How much frustration a ferromagnet on the deltoidal trihexagonal lattice with centred squares survives, J = (−1, −1, −1, −1, J₅)

Spins 1/2 sit on the infinite deltoidal trihexagonal lattice with centred squares. Its 2D cell has twelve sites (A, B1 to B3, C1, C2, D1 to D6), and B1(−1,1) is B1 shifted by (−1,1) cells. Each cell's 36 bonds form five symmetry classes:
class 1, J₁ = −1: A–B1, A–B1(−1,1), A–B2, A–B2(0,1), A–B3, A–B3(−1,0) (making a connected net)
class 2, J₂ = −1: B1–C1, B1–C2, B2–C1, B2–C2(−1,0), B3–C1(0,1), B3–C2 (making a connected net)
class 3, J₃ = −1: B1–D1, B1–D2, B1–D3, B1–D5, B2–D1, B2–D2(−1,0), B2–D4(−1,0), B2–D6(0,−1), B3–D3(0,1), B3–D4, B3–D5, B3–D6 (spokes, making a connected net)
class 4, J₄ = −1: C1–D1, C1–D3, C1–D6(0,−1), C2–D2, C2–D4, C2–D5 (spokes, making three-arm stars)
class 5, J₅ > 0: A–D1, A–D2(−1,1), A–D3(−1,1), A–D4(−1,0), A–D5, A–D6 (spokes, making six-arm stars)
H = Σ J Sᵢ·Sⱼ counts each bond once, with ħ = 1. Bound J₅*, the largest J₅ at which the fully polarized state is a ground state.

Bounds are rounded outwards (lower ones down, upper ones up). Gaps come from the printed bounds.

Let p₁, p₂, p₃, p₄, p₅ average the singlet projector Π = 1/4 − S·S by class. A cell's energy exceeds the polarized state's by 6p₁ + 6p₂ + 12p₃ + 6p₄ − 6J₅p₅. Three spins obey aΠ₁₂ + bΠ₂₃ ≥ Π₁₃/(1/a + 1/b) for a, b > 0, like conductances in series. The path A–B2–D1 spans a class-5 bond. Sharing each ferromagnetic coupling among that path's symmetry copies gives 1 to its one class-1 bond and 2 to its one class-3 bond. So J₅* ≥ 1/(1 + 1/2) = 2/3.

To test a magnon, tilt the spins by small angles proportional to u = 0, 5, 5, 5, 6, 6, 7, 7, 7, 7, 7, 7 on A, B1, B2, B3, C1, C2, D1, D2, D3, D4, D5, D6 in every cell. A bond's Π is then proportional to (Δu)², and by class Σ(Δu)² is 6 × 5² = 150, 6 × 1² = 6, 12 × 2² = 48, 6 × 1² = 6 and 6 × 7² = 294. So J₅* ≤ (150 + 6 + 48 + 6)/294 = 5/7 < 0.715.

A search for compact bound states of two, three or four magnons found none that beats one magnon.

Spread the coefficients of 6p₁ + 6p₂ + 12p₃ + 6p₄ − 6J₅p₅ over a cluster to make an operator W, perhaps with added terms whose weights cancel over equivalent places. If W ≥ 0, then summing its symmetry copies shows that no state lies below the polarized one, so J₅* ≥ J₅. Here is one of 12 clusters tried with tuned weights, the best trade-off of bound and simplicity in its size range:
I, D1 with its four neighbours: D1, C1, A, B1, B2
The table has the best J₅ at which a search by Newton's method certified each, to 0.001, with the number of free weights in brackets.
cluster | sites | equal weights | tuned weights | added pair terms | added four-site terms | gap relative to 0.715 | seconds
I | 5 | 0.714 | none free | none free | none free | 0.14% | <0.1

At J₅ = 0.71, number the sites of I from 1 to 5 and share out these weights evenly:
Π, class 1, total 6: 6 over 3–4, 3–5
Π, class 2, total 6: 6 over 2–4, 2–5
Π, class 3, total 12: 12 over 1–4, 1–5
Π, class 4, total 6: 6 over 1–2
Π, class 5, total −4.26: −4.26 over 1–3
Interval Cholesky factorization proves W ≥ 0.021 outside the polarized multiplet, where it vanishes, so J₅* ≥ 0.71. The table's 0.714 comes from a separate certificate at that J₅, with equal weights.

The best lower bound is the table's entry for I with equal weights, whose certificate isn't printed. So 0.714 ≤ J₅* ≤ 0.715. The two sides are only 0.001 apart.